Lattice gas on the stretched triangular lattice, with V₁, V₂, V₄ and V₅

The infinite stretched triangular lattice consists of the integer points (x, y) with x + y even, with metric R² = x² + 5y². Each site has an occupation n = 0 or 1, and H = Σ V nᵢnⱼ, counting each pair once, with couplings labelled by symmetry class.

class | R² | example | pairs per site
1 | 4 | (0,0) to (2,0) | 1
2 | 6 | (0,0) to (1,1) | 2
4 | 16 | (0,0) to (4,0) | 1
5 | 20 | (0,0) to (0,2) | 1

Bound the least energy per site E₀ at each density θ from 0 to 1/2, for (V₁, V₂, V₄, V₅) = (10, 5, 7, 8), (3, 3, 1, 1), (8, 3, 1, 1) and (2, 1, 1, 1).

With spatial averages θ = ⟨n⟩ and P = ⟨nᵢnⱼ⟩, the energy per site is E = V₁P₁ + 2V₂P₂ + V₄P₄ + V₅P₅. An inequality that holds in every state of a small cluster can be averaged over all the cluster's symmetry images. That makes it a linear constraint on these moments in any configuration, periodic or not. Below, a, b, c, … are the values on a cluster's sites, in order, and brackets give the classes of their pairs. Coexisting domains of two structures attain the chord between their points (θ, E). Kanamori's method proves a chord to be E₀ by writing E minus the chord as a sum of nonnegative terms.

For (10, 5, 7, 8), E = 10P₁ + 10P₂ + 7P₄ + 8P₅. A search of periodic cells suggests these structures, with moments (θ, P₁, P₂, P₄, P₅):
I: the empty lattice; (0, 0, 0, 0, 0); E = 0
II: particles only where 3x − y ≡ 0 mod 8 (4-site cell); (1/4, 0, 0, 0, 0); E = 0
III: particles only where 2x + y ≡ 0, 1 mod 6 (6-site cell); (1/3, 0, 1/12, 0, 0); E = 5/6
IV: particles only where x + 2y ≡ 0, 1, 2 mod 7 (7-site cell); (3/7, 1/7, 1/7, 0, 0); E = 20/7
V: particles only where x + 2y ≡ 0, 1, 3, 6 mod 8 (8-site cell); (1/2, 1/4, 1/4, 0, 0); E = 5

Chord I–II is exact, as E = 10P₁ + 10P₂ + 7P₄ + 8P₅ ≥ 0.
On the rhombus a (1,−1), b (0,0), c (2,0), d (1,1) [bc in class 1; ab, ac, bd, cd in 2; ad in 5], the integer N = a+b+c+d has ⟨N⟩ = 4θ and ⟨N²⟩ = 4θ + 2P₁ + 8P₂ + 2P₅, so (N−1)(N−2) ≥ 0 gives L₁ = 1 − 4θ + P₁ + 4P₂ + P₅ ≥ 0.
Chord II–III is exact, as E − (10θ − 5/2) = (5/2)L₁ + (15/2)P₁ + 7P₄ + (11/2)P₅ ≥ 0.
On the straight row a (−2,0), b (0,0), c (2,0) [ab, bc in 1; ac in 4], (a+b+c−1)(a+b+c−2) ≥ 0 gives L₂ = 1 − 3θ + 2P₁ + P₄ ≥ 0.
Chord III–IV is exact, as E − ((85/4)θ − 25/4) = (5/2)L₁ + (15/4)L₂ + (13/4)P₄ + (11/2)P₅ ≥ 0.
On (0,0), (1,1), (0,2) [ab, bc in 2; ac in 5], (a+b+c−1)(a+b+c−2) ≥ 0 gives L₃ = 1 − 3θ + 2P₂ + P₅ ≥ 0.
Chord IV–V is exact, as E − (30θ − 10) = 5L₂ + 5L₃ + 2P₄ + 3P₅ ≥ 0.

So at chemical potential μ the ground state has θ = 1/4 for 0 < μ < 10, θ = 1/3 for 10 < μ < 85/4 and θ = 3/7 for 85/4 < μ < 30. A linear program at fixed θ also bounds E₀, starting from the range that the one-site moment leaves each term alone (Fréchet's inequalities). The table gives its bound at the θ of II, III, IV and V as larger clusters are admitted, and the worst gap there, relative to the 15/4 by which V beats a random arrangement with the same θ, which has E = 35/4.

θ | 1/4 | 1/3 | 3/7 | 1/2 | gap
each term alone (Fréchet) | 0 | 0 | 0 | 0 | 133%
plus L on ≤ 3 sites | 0 | 0 | 20/7 | 5 | 22%
plus L on ≤ 4 sites | 0 | 5/6 | 20/7 | 5 | 0

For (3, 3, 1, 1), E = 3P₁ + 6P₂ + P₄ + P₅. The candidates are:
I: θ = 0, E = 0
II: θ = 1/4, E = 0
VI: particles only where x ≡ 0 mod 3 (3-site cell); (1/3, 0, 0, 0, 1/3); E = 1/3
VII: particles only where 3x − y ≡ 0, 2 mod 8 (4-site cell); (1/2, 1/4, 1/8, 0, 1/4); E = 7/4

Chord I–II is exact, as E = 3P₁ + 6P₂ + P₄ + P₅ ≥ 0.
Chord II–VI is exact, as E − (4θ − 1) = L₁ + 2P₁ + 2P₂ + P₄ ≥ 0.
On (0,0), (2,0), (1,1) [ab in 1; ac, bc in 2], (a+b+c−1)(a+b+c−2) ≥ 0 gives L₄ = 1 − 3θ + P₁ + 2P₂ ≥ 0.
Chord VI–VII is exact, as E − ((17/2)θ − 5/2) = L₁ + (1/2)L₂ + L₄ + (1/2)P₄ ≥ 0.
So θ = 1/4 for 0 < μ < 4 and θ = 1/3 for 4 < μ < 17/2. At θ = 1/2 the linear program's bound, with Fréchet's inequalities always kept, drops from 7/4 to 3/2 without L₂ and 13/8 without L₄. No other single L matters there.

For (8, 3, 1, 1), E = 8P₁ + 6P₂ + P₄ + P₅. The candidates are:
I: θ = 0, E = 0
II: θ = 1/4, E = 0
VI: θ = 1/3, E = 1/3
VIII: particles only where x − y ≡ 0 mod 4 (2-site cell); (1/2, 0, 1/4, 1/2, 0); E = 2

Chord I–II is exact, as E = 8P₁ + 6P₂ + P₄ + P₅ ≥ 0.
Chord II–VI is exact, as E − (4θ − 1) = L₁ + 7P₁ + 2P₂ + P₄ ≥ 0.
Chord VI–VIII is exact, as E − (10θ − 3) = L₁ + L₂ + L₄ + 4P₁ ≥ 0.
So θ = 1/4 for 0 < μ < 4 and θ = 1/3 for 4 < μ < 10. At θ = 1/2 the linear program's bound drops from 2 to 3/2 without L₂ and 7/4 without L₄. No other single L matters there.

For (2, 1, 1, 1), E = 2P₁ + 2P₂ + P₄ + P₅. The candidates are:
I: θ = 0, E = 0
II: θ = 1/4, E = 0
III: θ = 1/3, E = 1/6
IV: θ = 3/7, E = 4/7
VIII: θ = 1/2, E = 1

Chord I–II is exact, as E = 2P₁ + 2P₂ + P₄ + P₅ ≥ 0.
Chord II–III is exact, as E − (2θ − 1/2) = (1/2)L₁ + (3/2)P₁ + P₄ + (1/2)P₅ ≥ 0.
Chord III–IV is exact, as E − ((17/4)θ − 5/4) = (1/2)L₁ + (3/4)L₂ + (1/4)P₄ + (1/2)P₅ ≥ 0.
Chord IV–VIII is exact, as E − (6θ − 2) = L₂ + L₃ ≥ 0.
So θ = 1/4 for 0 < μ < 2, θ = 1/3 for 2 < μ < 17/4 and θ = 3/7 for 17/4 < μ < 6. At θ = 3/7 the linear program's bound drops from 4/7 to 5/14 without L₂. No other single L matters there.

The searches whose results were kept took under 0.01 s, with candidate clusters and inequalities already listed.